Sum-rule bounds on the polarizability of BeH₃⁻

BeH₃⁻ is trigonal planar, in the yz plane with one bond along z. It has Be–H = 1.42 Å. Ĥ is the Coulomb Hamiltonian of 6 electrons (2 more are frozen) in 6 orbitals: 2a₁′² 1e′⁴ of Hartree–Fock (RHF) in aug-cc-pVDZ, and the 3 virtual combinations spanning their coupled response to an electric field along x. Its rounded integrals define a finite-basis problem, not the continuum one. Energies are in Eh, with totals counted from E(RHF) = −16.343 Eh. The Fock levels are 2a₁′ −0.270 (59% on H), 1e′ −0.162 (59% on H), v₁ 0.278 and v₂ 0.438. Percentages are uncertified weights of orbitals on sets of like atoms and, below, of vectors in excitations i → a of the RHF determinant (only the largest are listed).

ψ is the lowest of 52 ¹A₁ states (in C₂v). An excited state n, at ω above it, has strength s = |⟨n|X|ψ⟩|², where X sums the electrons' coordinates. Bound α_xx = 2Σs/ω in atomic units, from the sums m_k = Σsωᵏ, which are expectation values in ψ, and a sharp floor under ω. Bounds are rounded outwards. Widths are taken from the printed bounds; other table entries, intermediate steps and diagnostics use unrounded values.

X takes ψ into 43 excited ¹B₁ states, as 61% 1e′ → v₂ and 38% 2a₁′ → v₁. The lowest (98% 1e′ → v₁) has ω ≥ Δ = 0.221. Both ψ and Δ come from an untimed diagonalization, and are then verified. The sums are m₀ = 6.03907, m₁ = 2.30613, m₂ = 0.886229 and m₃ = 0.343145. Putting every ω at Δ gives Unsöld's α_xx ≤ 2m₀/Δ = 12.078/0.221 ≈ 54.7. The mean is a₁ = m₁/m₀ = 0.38187, so by convexity α_xx ≥ 12.078/0.38187 ≈ 31.62. With the variance b₁² = m₂/m₀ − a₁² ≈ 0.00093, the worst case is a 2×2 matrix with elements a₁, b₁ and a* that has one level at Δ. That needs a* = 0.221 + 0.00093/(0.38187 − 0.221) ≈ 0.2268, so α_xx ≤ 12.078/(0.38187 − 0.00093/0.2268) ≈ 31.98. From m₃ the true element is a₂ ≈ 0.4623, and 12.078/(0.38187 − 0.00093/0.4623) ≈ 31.796 is a lower bound again. In general the sums through m_2k fix k Lanczos steps, and α_xx = 2m₀/(a₁ − b₁²/(a₂ − b₂²/…)). As the derivatives of 1/ω alternate in sign, this is too low when cut off after a_k (Gauss), and too high when closed by the a* that puts a pole at Δ (Radau):
k | a_k | b_k | a* | α_xx ≥ | ≤ | width/middle
1 | 0.3819 | 0.03044 | 0.2268 | 31.62 | 31.98 | 1.1%
2 | 0.4623 | 0.2515 | 0.4896 | 31.796 | 31.862 | 0.21%
3 | 1.227 | 0.1021 | 0.2351 | 31.8170 | 31.8180 | 0.0031%

The 3 steps take 0.3 ms. At k = 2, Gauss puts the rounded strengths 5.427 at 0.372 and 0.612 at 0.473, and Radau 0.113 at 0.221, 5.904 at 0.384 and 0.022 at 0.729. The uncertified spectrum's main lines are 3.24 at 0.355 (97% 2a₁′ → v₁) and 2.80 at 0.413 (97% 1e′ → v₂). Radau's pole at Δ gives 3.2% of its bound, but that level is dark. The upper side has 67% of the unrounded slack. The oscillator strengths sum to 2m₁ = 4.61, against 6 active electrons.

For comparison, coupled Hartree–Fock with all electrons and all of aug-cc-pVDZ gives α_xx = 31.8 (uncertified). At a frequency ν < 0.221, 2/ω becomes 1/(ω − ν) + 1/(ω + ν). At k = 3, the ν² coefficient of α_xx lies in [224.55, 224.71], and α_xx(ν) in:
ν | k = 1 | k = 2 | k = 3
0.066 | [32.60, 33.06] | [32.79, 32.91] | [32.8269, 32.8287]
0.13 | [35.7, 36.8] | [36.07, 36.40] | [36.1400, 36.1472]
0.2 | [43.5, 51.5] | [44.2, 48.0] | [44.47, 44.61]

Changing Be–H from 1.42 Å, with new orbitals:
Be–H | Δ | m₀ | a₁ | b₁ | α_xx at k = 1 | at k = 3
1.20 Å | 0.221 | 5.402 | 0.3920 | 0.0253 | [27.56, 27.77] | [27.6585, 27.6599]
1.70 Å | 0.217 | 6.787 | 0.3669 | 0.0373 | [36.98, 37.63] | [37.3656, 37.3663]
1.90 Å | 0.211 | 7.261 | 0.3557 | 0.0418 | [40.83, 41.75] | [41.3933, 41.3938]
2.30 Å | 0.196 | 8.076 | 0.3339 | 0.0491 | [48.3, 50.1] | [49.4441, 49.4445]

So α_xx rises at each step from 1.20 Å to 2.30 Å.